Two-electron density-matrix bounds for triplet BeC, (6e, 8o)

The bond length is set to 1.68 Å. H is the Coulomb Hamiltonian of 6 electrons in the 8 natural orbitals of a ³A₂ CASSCF/def2-SVP solution, with 2 inner orbitals (2 a₁) kept full. This finite model is defined by its integrals in double precision, and its lower bounds say nothing about the continuum.

Orbitals (C2v labels; main atomic weights):
1 (a₁): σ; C 2s 72%, Be 2s 15%
2 (a₁): σ; Be 2s 40%, C 2p 35%
3 (b₁), 4 (b₂): C 2pπ
5 (a₁): mixed σ; C 2p 45%, Be 2s 30%
6 (b₁), 7 (b₂): Be 2pπ
8 (a₁): σ*; Be 2p 61%, Be 2s 14%

The determinant Φ with occupations |22110000⟩ and unpaired spins up lies at −52.1764 hartree. E is H's lowest triplet eigenvalue, in millihartree (mEh) from there, and −E will be called the correlation energy. How closely does each positivity condition bound E, and what does it forbid?

Energy bounds are rounded outwards (lower ones down, upper ones up). The gaps and percentages that follow come from the printed numbers, and are rounded down where marked ≥.

⟨H⟩ is linear in the one- and two-electron density matrices (the moments), so its minimum under conditions that every state obeys is a lower bound, here certified in interval arithmetic. The minimizing moments are called the optimum. With annihilators a, occupations n = a†a and their total N, ⟨B†B⟩ ≥ 0 for any linear combination B of monomials aa (D), a†a† (Q) or a†a (G). For aaa (T1) or a†aa (T2), the three-electron terms cancel in ⟨B†B + BB†⟩ ≥ 0. With S_z = S = 1, the sum rules are ⟨X(N↑ − 4)⟩ = ⟨X(N↓ − 2)⟩ = ⟨XS₊⟩ = 0 for X = 1 or a†a. They fix 6 ↑↑, 8 ↑↓ and 1 ↓↓ electron pairs, and 6, 24 and 15 hole pairs. The 876 distinct moments fill blocks of these sizes.
operators | A₁ | A₂ | B₁ | B₂
D, Q, ΔS_z = 0 | 24 | 8 | 16 | 16
D, Q, ΔS_z = ±1 | 8 | 4 | 8 | 8
G, ΔS_z = 0 | 48 | 16 | 32 | 32
G, ΔS_z = ±1 | 24 | 8 | 16 | 16
T1, ΔS_z = ±1/2 | 64 | 48 | 56 | 56
T1, ΔS_z = ±3/2 | 12 | 16 | 14 | 14
T2, ΔS_z = ±1/2 | 224 | 144 | 184 | 184
T2, ΔS_z = ±3/2 | 64 | 48 | 56 | 56

H couples Φ by V = 145 mEh to a function with occupations |20112000⟩ that lies Δ = 187 above it, so those two alone reach about Δ/2 − √(V² + Δ²/4) = −79. Full CI (384 ³A₂ functions) gives a state Ψ with the leading weights |22110000⟩ 0.654, |20112000⟩ 0.158, |21111000⟩ 0.142, |21011100⟩ 0.0064, |21101010⟩ 0.0064, |11210100⟩ 0.0029 and occupations 1.973, 1.498, 0.988, 0.988, 0.491, 0.022, 0.022, 0.017. Ψ proves E ≤ −142.466 and is numerically exact, so a lower bound's gap to that is its own slack. Among cheaper upper bounds, CISD (85 functions) gives −129.4, CISDT (227 functions) gives −137.5 and CISDTQ (349 functions) gives −142.26, with excitations counted by orbital occupations.

In the ladder, Pauli caps each spin orbital at one electron. An eigenvalue is the least value of a condition's mean square over B with coefficients of norm 1, and the last column has those below −10⁻⁵ of the next two conditions, at each optimum.
conditions | E ≥ | gap | gap over −E | seconds | eigenvalues
D | −1572 | 1429.534 | 1003% | 0.3 | Q −1.8, G −5.7
D+Pauli | −1136 | 993.534 | 697% | 0.3 | Q −0.78, G −2.7
DQ | −608 | 465.534 | 327% | 0.4 | G −1.2, T1 −0.38
DG | −164.5 | 22.034 | 15% | 0.5 | Q −0.040, T1 −0.044
DQG | −159.85 | 17.384 | 12% | 0.5 | T1 −0.010, T2 −0.021
DQG+T1 | −153.87 | 11.404 | 8.0% | 1.0 | T2 −0.0095
DQG+T2 | −143.453 | 0.987 | 0.69% | 7.1 | T1 −0.00006
DQG+T1+T2 | −143.453 | 0.987 | 0.69% | 7.3 | –

D alone lets orbital 1 [σ] hold 2.79 electrons, and Pauli closes 30% of the D gap.

The D+Pauli optimum violates Q, for example on orbitals 1, 2 [σ]. Take B₁ = a†₁↑a†₁↓ and B₂ = a†₂↑a†₂↓.
rounded mean of | Ψ | D+Pauli
B₁†B₁ = (1−n₁↑)(1−n₁↓) = 1 − n₁↑ − n₁↓ + n₁↑n₁↓ | 0.004 | 0.115
B₂†B₂ = (1−n₂↑)(1−n₂↓) = 1 − n₂↑ − n₂↓ + n₂↑n₂↓ | 0.167 | −0.017
B₁†B₂ = a₁↓a₁↑a†₂↑a†₂↓ = a†₂↑a†₂↓a₁↓a₁↑ | 0.007 | −0.722
The last column's −0.017 for B₂ is already impossible, and the cross term makes it worse. For B = B₁ + B₂, ⟨B†B⟩ = 0.115 − 0.017 − 2×0.722 = −1.346, against 0.185 in Ψ. In all, Q closes 53% of the D+Pauli gap. Imposing this 2×2 block alone gives E ≥ −1108, or 5.3% of the gain from Q. All of Q on these 2 orbitals gives E ≥ −1092, or 8.3% of that gain.

The DQ optimum violates G, for example on orbitals 3, 4 [C 2pπ]. Take B₁ = a†₄↑a₃↓ and B₂ = a†₃↑a₄↓.
rounded mean of | Ψ | DQ
B₁†B₁ = n₃↓(1−n₄↑) = n₃↓ − n₃↓n₄↑ | 0.001 | 0.069
B₂†B₂ = (1−n₃↑)n₄↓ = n₄↓ − n₃↑n₄↓ | 0.001 | 0.069
B₁†B₂ = a†₃↓a₄↑a†₃↑a₄↓ = −a†₃↑a†₃↓a₄↓a₄↑ | 0.000 | −0.276
In the last column the cross term's size exceeds the Cauchy–Schwarz limit √(0.069×0.069) = 0.069. For B = B₁ + B₂, ⟨B†B⟩ = 0.069 + 0.069 − 2×0.276 = −0.414, against 0.002 in Ψ. In all, G closes 96% of the DQ gap. Imposing this 2×2 block alone gives E ≥ −602, or 1.3% of the gain from G. All of G on these 2 orbitals gives E ≥ −602, or 1.3% of that gain.

The DG optimum violates Q, for example on orbitals 1, 2 [σ] and 5 [mixed σ]. Take B₁ = a†₅↑a†₅↓, B₂ = a†₂↑a†₂↓ and B₃ = a†₁↑a†₁↓.
rounded mean of | Ψ | DG
B₁†B₁ = (1−n₅↑)(1−n₅↓) = 1 − n₅↑ − n₅↓ + n₅↑n₅↓ | 0.673 | 0.655
B₂†B₂ = (1−n₂↑)(1−n₂↓) = 1 − n₂↑ − n₂↓ + n₂↑n₂↓ | 0.167 | 0.163
B₃†B₃ = (1−n₁↑)(1−n₁↓) = 1 − n₁↑ − n₁↓ + n₁↑n₁↓ | 0.004 | 0.014
B₁†B₂ = a₅↓a₅↑a†₂↑a†₂↓ = a†₂↑a†₂↓a₅↓a₅↑ | −0.326 | −0.314
B₁†B₃ = a₅↓a₅↑a†₁↑a†₁↓ = a†₁↑a†₁↓a₅↓a₅↑ | −0.012 | −0.063
B₂†B₃ = a₂↓a₂↑a†₁↑a†₁↓ = a†₁↑a†₁↓a₂↓a₂↑ | 0.007 | 0.002
For B = B₁ + 2B₂ + 2B₃, the last column gives ⟨B†B⟩ = 0.655 + 4×0.163 + 4×0.014 − 4×0.314 − 4×0.063 + 8×0.002 = −0.129, against 0.061 in Ψ. In all, Q closes 21% of the DG gap. Imposing this 3×3 block alone gives E ≥ −164.2, or 6.5% of the gain from Q. All of Q on these 3 orbitals gives E ≥ −163.4, or 24% of that gain.

The DQG optimum violates T1, for example on orbitals 1 [σ], 3 [C 2pπ] and 6 [Be 2pπ]. For B = a₆↑a₃↑a₁↓ (braces are anticommutators), {B†, B} = n₁↓n₃↑n₆↑ + (1−n₁↓)(1−n₃↑)(1−n₆↑) = 1 − n₁↓ − n₃↑ − n₆↑ + n₁↓n₃↑ + n₁↓n₆↑ + n₃↑n₆↑ has the mean 0.004 in Ψ, but −0.005 in that optimum. In all, T1 closes 34% of the DQG gap. Imposing this inequality alone gives E ≥ −159.81, or 0.7% of the gain from T1. All of T1 on these 3 orbitals gives E ≥ −159.79, or 1.0% of that gain.

The DQG optimum violates T2, for example on orbitals 4 [C 2pπ] and 6, 7 [Be 2pπ]. For B = a†₆↑a₇↑a₄↑, {B†, B} = n₄↑(1−n₆↑)n₇↑ + (1−n₄↑)n₆↑(1−n₇↑) = n₆↑ − n₄↑n₆↑ + n₄↑n₇↑ − n₆↑n₇↑ has the mean 0.005 in Ψ, but −0.003 in that optimum. In all, T2 closes 94% of the DQG gap. Imposing this inequality alone gives E ≥ −159.81, or 0.2% of the gain from T2. All of T2 on these 3 orbitals gives E ≥ −159.76, or 0.5% of that gain.

The DQG+T1 optimum violates T2, for example on orbitals 3, 4 [C 2pπ] and 6, 7 [Be 2pπ]. Take B₁ = a†₇↓a₆↑a₄↑, B₂ = a†₇↓a₇↑a₃↑, B₃ = a†₆↓a₇↑a₄↑ and B₄ = a†₆↓a₆↑a₃↑.
rounded mean of | Ψ | DQG+T1
{B₁†, B₁} = n₄↑n₆↑(1−n₇↓) + (1−n₄↑)(1−n₆↑)n₇↓ = n₇↓ + n₄↑n₆↑ − n₄↑n₇↓ − n₆↑n₇↓ | 0.0163 | 0.0195
{B₂†, B₂} = n₃↑n₇↑(1−n₇↓) + (1−n₃↑)(1−n₇↑)n₇↓ | 0.0130 | 0.0148
{B₃†, B₃} = n₄↑(1−n₆↓)n₇↑ + (1−n₄↑)n₆↓(1−n₇↑) | 0.0048 | 0.0041
{B₄†, B₄} = n₃↑n₆↑(1−n₆↓) + (1−n₃↑)(1−n₆↑)n₆↓ | 0.0049 | 0.0033
{B₁†, B₂} = [(1−n₇↓) + n₇↓]a†₄↑a†₆↑a₇↑a₃↑ = a†₄↑a†₆↑a₇↑a₃↑ | −0.0100 | −0.0140
{B₁†, B₃} = −[n₄↑ + (1−n₄↑)]a†₆↑a†₆↓a₇↓a₇↑ = −a†₆↑a†₆↓a₇↓a₇↑ | −0.0017 | −0.0035
{B₁†, B₄} = −[n₆↑ + (1−n₆↑)]a†₄↑a†₆↓a₇↓a₃↑ = −a†₄↑a†₆↓a₇↓a₃↑ | 0.0017 | 0.0029
{B₂†, B₃} = −[n₇↑ + (1−n₇↑)]a†₃↑a†₆↓a₇↓a₄↑ = −a†₃↑a†₆↓a₇↓a₄↑ | 0.0000 | −0.0010
{B₂†, B₄} = [n₃↑ + (1−n₃↑)]a†₆↓a†₇↑a₇↓a₆↑ = a†₆↓a†₇↑a₇↓a₆↑ | 0.0001 | 0.0007
{B₃†, B₄} = [(1−n₆↓) + n₆↓]a†₄↑a†₇↑a₆↑a₃↑ = a†₄↑a†₇↑a₆↑a₃↑ | 0.0001 | 0.0004
For B = B₁ + B₂ + B₃ − B₄, the last column gives ⟨B†B + BB†⟩ = 0.0195 + 0.0148 + 0.0041 + 0.0033 − 2×0.0140 − 2×0.0035 − 2×0.0029 − 2×0.0010 − 2×0.0007 − 2×0.0004 = −0.0033, against 0.0118 in Ψ. In all, T2 closes 91% of the DQG+T1 gap. Imposing this 4×4 block alone gains next to nothing. All of T2 on these 4 orbitals gives E ≥ −153.54, or 3.2% of the gain from T2.

The optima's moments, here and above, are uncertified. In this selection, n with no arrow counts both spins, and S is an orbital's spin.
rounded mean of | Ψ | DQG+T1+T2 | DQG+T1 | DQG | DQ
n₁ | 1.973 | 1.971 | 1.962 | 1.957 | 1.499
n₂ | 1.498 | 1.495 | 1.474 | 1.485 | 1.119
n₃, n₄ | 0.988 | 0.987 | 0.979 | 0.979 | 0.873
n₅ | 0.491 | 0.494 | 0.525 | 0.511 | 0.744
n₆, n₇ | 0.022 | 0.024 | 0.029 | 0.031 | 0.310
n₈ | 0.017 | 0.018 | 0.023 | 0.025 | 0.272
a†₅↑a†₅↓a₂↓a₂↑ | −0.326 | −0.324 | −0.315 | −0.314 | −0.160
a†₈↑a†₈↓a₁↓a₁↑ | −0.045 | −0.046 | −0.059 | −0.066 | −0.099
a†₆↑a†₆↓a₂↓a₂↑ | −0.029 | −0.030 | −0.038 | −0.036 | −0.095
S₃·S₄ | 0.241 | 0.241 | 0.228 | 0.223 | 0.178
S₃·S₅ | −0.040 | −0.040 | −0.042 | −0.039 | 0.038

So −143.453 ≤ E ≤ −142.466. CISD provably holds at least 129.4/159.85 ≥ 80.9% of the correlation energy by DQG, and 129.4/143.453 ≥ 90.2% by DQG+T1+T2.